Thermal correlation of the spin-½ XYZ model on the NbO net with two types of bond at T = 30

The infinite NbO net has sites A, B and C in each cell (x,y,z). With a bare letter meaning cell 0, the bonds of type 1 are the translates of A–B, A–B(−1,−1,0), A–C and A–C(−1,0,−1); those of type 2 are the translates of B–C(0,1,0) and B–C(0,0,−1). Each site has Pauli matrices X, Y, Z, and H is the sum of XᵢXⱼ + 2 YᵢYⱼ + 3 ZᵢZⱼ over bonds of type 1 and (1/2) XᵢXⱼ + YᵢYⱼ + (3/2) ZᵢZⱼ over bonds of type 2. Bound ⟨Z₁Z₂⟩, where spin 1 is on A and spin 2 is on B, in any equilibrium state at temperature T = 30 that has all of H's symmetries.

Bounds are rounded outwards (lower ones down, upper ones up), unless marked "about". Gaps come from the printed numbers.

In equilibrium no local operator a can lower the free energy, which gives the energy–entropy balance ⟨a†[H,a]⟩/T ≥ ⟨a†a⟩ ln(⟨a†a⟩/⟨aa†⟩). The right side is convex, and so at least its tangent (1 + t)⟨a†a⟩ − c⟨aa†⟩ whenever c ≥ eᵗ.

Number the nearby sites 3 = B(−1,−1,0), 4 = C, 5 = C(−1,0,−1), 6 = A(1,1,0), 7 = C(0,1,0), 8 = C(0,0,−1). Then [H, X₁] = −4iZ₁Y₂ + 6iY₁Z₂ − 4iZ₁Y₃ + 6iY₁Z₃ − 4iZ₁Y₄ + 6iY₁Z₄ − 4iZ₁Y₅ + 6iY₁Z₅ and [H, Z₁] = −2iY₁X₂ + 4iX₁Y₂ − 2iY₁X₃ + 4iX₁Y₃ − 2iY₁X₄ + 4iX₁Y₄ − 2iY₁X₅ + 4iX₁Y₅, and so on. Symmetry, with complex conjugation, reduces the averages needed below to m₁ = ⟨Z₁Z₂⟩, m₂ = ⟨X₁X₂⟩, m₃ = ⟨Y₁Y₂⟩, m₄ = ⟨Y₂Y₇⟩, m₅ = ⟨Z₂Z₇⟩, m₆ = ⟨Z₁Z₆⟩, m₇ = ⟨Z₁Z₇⟩ and m₈ = ⟨X₂X₇⟩. Each inequality is scaled to whole numbers.

For a lower bound:
a = −iY₂ − Z₁X₂ has ⟨a†a⟩ = 2 − 2m₁, ⟨aa†⟩ = 2 + 2m₁ and ⟨a†[H,a]⟩ = 12 − 24m₁ − 12m₂ − 20m₃ − 4m₄ − 12m₅ + 12m₆ + 12m₇ − 2m₈, and with t = 1, c = 11/4 gives 57 + 261m₁ − 12m₂ − 20m₃ − 4m₄ − 12m₅ + 12m₆ + 12m₇ − 2m₈ ≥ 0.
As no m exceeds 1 in size, m₁ ≥ −131/261, about −0.502.

For an upper bound:
a = X₁ has ⟨a†a⟩ = 1, ⟨aa†⟩ = 1 and ⟨a†[H,a]⟩ = −24m₁ − 16m₃, and with t = 0, c = 1 gives −3m₁ − 2m₃ ≥ 0.
a = −iY₁ has ⟨a†a⟩ = 1, ⟨aa†⟩ = 1 and ⟨a†[H,a]⟩ = −24m₁ − 8m₂, and with t = 0, c = 1 gives −3m₁ − m₂ ≥ 0.
The positive operator (1 + X₁X₃)(1 + Y₁Y₃) gives 1 − m₁ + m₂ + m₃ ≥ 0.
Added with weights 1, 2, 2, these make 2 − 11m₁ ≥ 0. So m₁ ≤ 2/11, about 0.182.

Imposing this for every a on k connected sites, at 12 equally spaced t up to ±0.55, with stationarity and positive density matrices on k + 1 sites, is a semidefinite program. Gaps are relative to the size of a 14-site cluster's uncertified −0.10.
k | shapes of k sites | unknown averages | m₁ ≥ | m₁ ≤ | gap | time
1 | 2 | 6 | −1.000 | 0.184 | 1184% | 0.2 s
2 | 2 | 21 | −0.211 | −0.049 | 162% | 0.3 s
3 | 5 | 222 | −0.145 | −0.073 | 72% | 10 s

At k = 3, the range is [−0.989, 1.000] without the balance inequalities, [−0.253, −0.072] with only the negative t, [−0.146, −0.066] with only the positive t, and [−0.146, −0.072] with four t up to ±0.45. Leaving out stationarity changes neither end by as much as 0.001. At other temperatures, with the t spaced to suit, it is [−0.028, −0.023] at T = 120, [−0.059, −0.043] at T = 60, [−0.403, −0.091] at T = 15 and [−0.826, −0.064] at T = 15/2.